Ground-state bootstrap of a double well coupled to two harmonic modes

On the whole of ℝ³, with ħ = 1, H = 0.5p_x² + 0.25p_y² + 0.5p_z² + V and
  V = 0.5(x² − 1)² + (y − x)² + 0.5z² + 0.5x²z².
Bound the ground energy E₀ on both sides.

Bounds, including derived ones, are rounded outwards (lower ones down, upper ones up). Widths, growth factors and percentages come from the printed numbers, and keep two significant digits.

Expanded, V = 0.5x⁴ + 0.5x²z² − 2xy + y² + 0.5z² + 0.5. The ground state is invariant under z → −z and (x, y) → (−x, −y). The partial derivatives of V are
  V_x = 2x³ + xz² − 2y
  V_y = −2x + 2y
  V_z = x²z + z
Stationarity, ⟨[H, O]⟩ = 0, gives
  O = xp_x: ⟨p_x²⟩ = 2⟨x⁴⟩ + ⟨x²z²⟩ − 2⟨xy⟩
  O = yp_y: ⟨p_y²⟩ = −4⟨xy⟩ + 4⟨y²⟩
  O = zp_z: ⟨p_z²⟩ = ⟨x²z²⟩ + ⟨z²⟩
  O = 0.5xp_y − yp_x: −2⟨x³y⟩ − ⟨xyz²⟩ − ⟨x²⟩ + ⟨xy⟩ + 2⟨y²⟩ = 0
So E₀ = ⟨ε⟩, with ε = 1.5x⁴ + 1.5x²z² − 4xy + 2y² + z² + 0.5.

Every state has ⟨O†O⟩ ≥ 0, and the ground state also has ⟨O†[H, O]⟩ ≥ 0, as O cannot lower its energy. For O = ∂_x + W, with a polynomial W, these are ⟨P⟩ ≥ 0 and ⟨N⟩ ≥ 0, where
  P = xV_x + W² − W_x, N = ½V_xx − 2WV_x + 0.5W_x² + 0.25W_y² + 0.5W_z², and likewise in the other variables, with their own ⟨p²⟩ from above as the first term of P.

From below:
  O = ∂_x + 1.3x − y: P₁ = 2x⁴ + x²z² + 1.69x² − 4.6xy + y² − 1.3
  O = ∂_y − x + 1.4y: P₂ = x² − 6.8xy + 5.96y² − 1.4
  O = ∂_z + z: P₃ = x²z² + 2z² − 1
  ε − 0.5P₁ − 0.25P₂ − 0.5P₃ = 0.5x⁴ + 0.5x²z² − 1.095x² + 0.01y² + 2
This equals 1.38 + 0.01y² + 0.5x²z² + vᵀGv, where the positive pivots of G's Gaussian elimination show that it is a sum of squares:
  v = (x², 1), G = [0.5, −0.5475; −0.5475, 0.62], pivots ≈ 0.50, 0.020
Hence E₀ ≥ 1.38.

Give weight 1 to x and z and weight 2 to y and each momentum. Both conditions, for all O up to a total weight, and stationarity, for products of two such O, form a semidefinite program in the moments. Its least and greatest ⟨H⟩ bound E₀, and its duals are checked exactly. The width between the bounds is relative to the zero-point energy, E₀ − min V ≈ 1.92.

constraints | free moments | lower | upper | width | seconds
⟨V⟩ with position moments only | 7 | 0 | none | — | 0.08
weight 2, without ⟨O†[H, O]⟩ ≥ 0 | 7 | 1.41 | none | — | 0.1
weight 2 (10 operators) | 7 | 1.41 | 2.24 | 0.43 | 0.1
weight 3 (22 operators) | 21 | 1.909 | 2.016 | 0.056 | 0.2
weight 4 (49 operators) | 39 | 1.92204 | 1.92315 | 5.8×10⁻⁴ | 0.6
weight 5 (91 operators) | 84 | 1.9222346 | 1.922262 | 1.4×10⁻⁵ | 5
weight 6 (168 operators) | 134 | 1.92223877 | 1.92223880 | 1.6×10⁻⁸ | 35

Trial states give E₀ ≤ 2.111 (Hartree product) and E₀ ≤ 1.92223878 (24 oscillator states a variable). The bootstrap's upper bound passes the first at weight 3.

With constraints left out at weight 4, each bound's distance from the opposite end of the best interval, [1.92223877, 1.92223878], grows by the factor in brackets:

restriction | lower | upper
momenta appear in no product | 1.898 (×120) | 2.111 (×210)
⟨O†[H, O]⟩ ≥ 0 only to weight 3, stationarity kept | 1.909 (×67) | 2.016 (×100)
no O of weight 4 acts on x | 1.911 (×57) | 1.983 (×67)
no O of weight 4 acts on y | 1.9209 (×6.7) | 1.937 (×16)
no O of weight 4 acts on z | 1.9209 (×6.7) | 1.9287 (×7.1)

The same constraints bound other means. The further columns are uncertified.

mean of | certified at weight 4 | a loose optimum at weight 2, without ⟨O†[H, O]⟩ ≥ 0 | Hartree product state
x² | [0.4799, 0.4824] | 1.053 | 0.33
y² | [0.4635, 0.4662] | 0.97 | 0.25
z² | [0.41911, 0.41966] | 0.50 | 0.43
xy | [0.2656, 0.2682] | 0.79 | 0 within 10⁻⁴
y²z² | [0.1855, 0.1866] | not fixed | 0.11
x²z² | [0.1810, 0.1823] | 0 within 10⁻⁴ | 0.14
x⁴ | [0.5775, 0.5806] | 1.108 | 0.31
p_x² | [0.8049, 0.8070] | 0.63 | 0.76

The loose optimum has ⟨x⁴⟩/⟨x²⟩² = 1.00, as if |x| took a single value, while the true ratio is in [2.481, 2.522]. A Gaussian with variances 0.32, 0.25 and 0.43 gives E₀ ≤ 2.119, above the best upper bound by 10% of the zero-point energy. The harmonic approximation min V + ½Σω, with min V ≈ 0 and ω ≈ 0.79, 1.41, 2.52, gives 2.36, which is provably too high.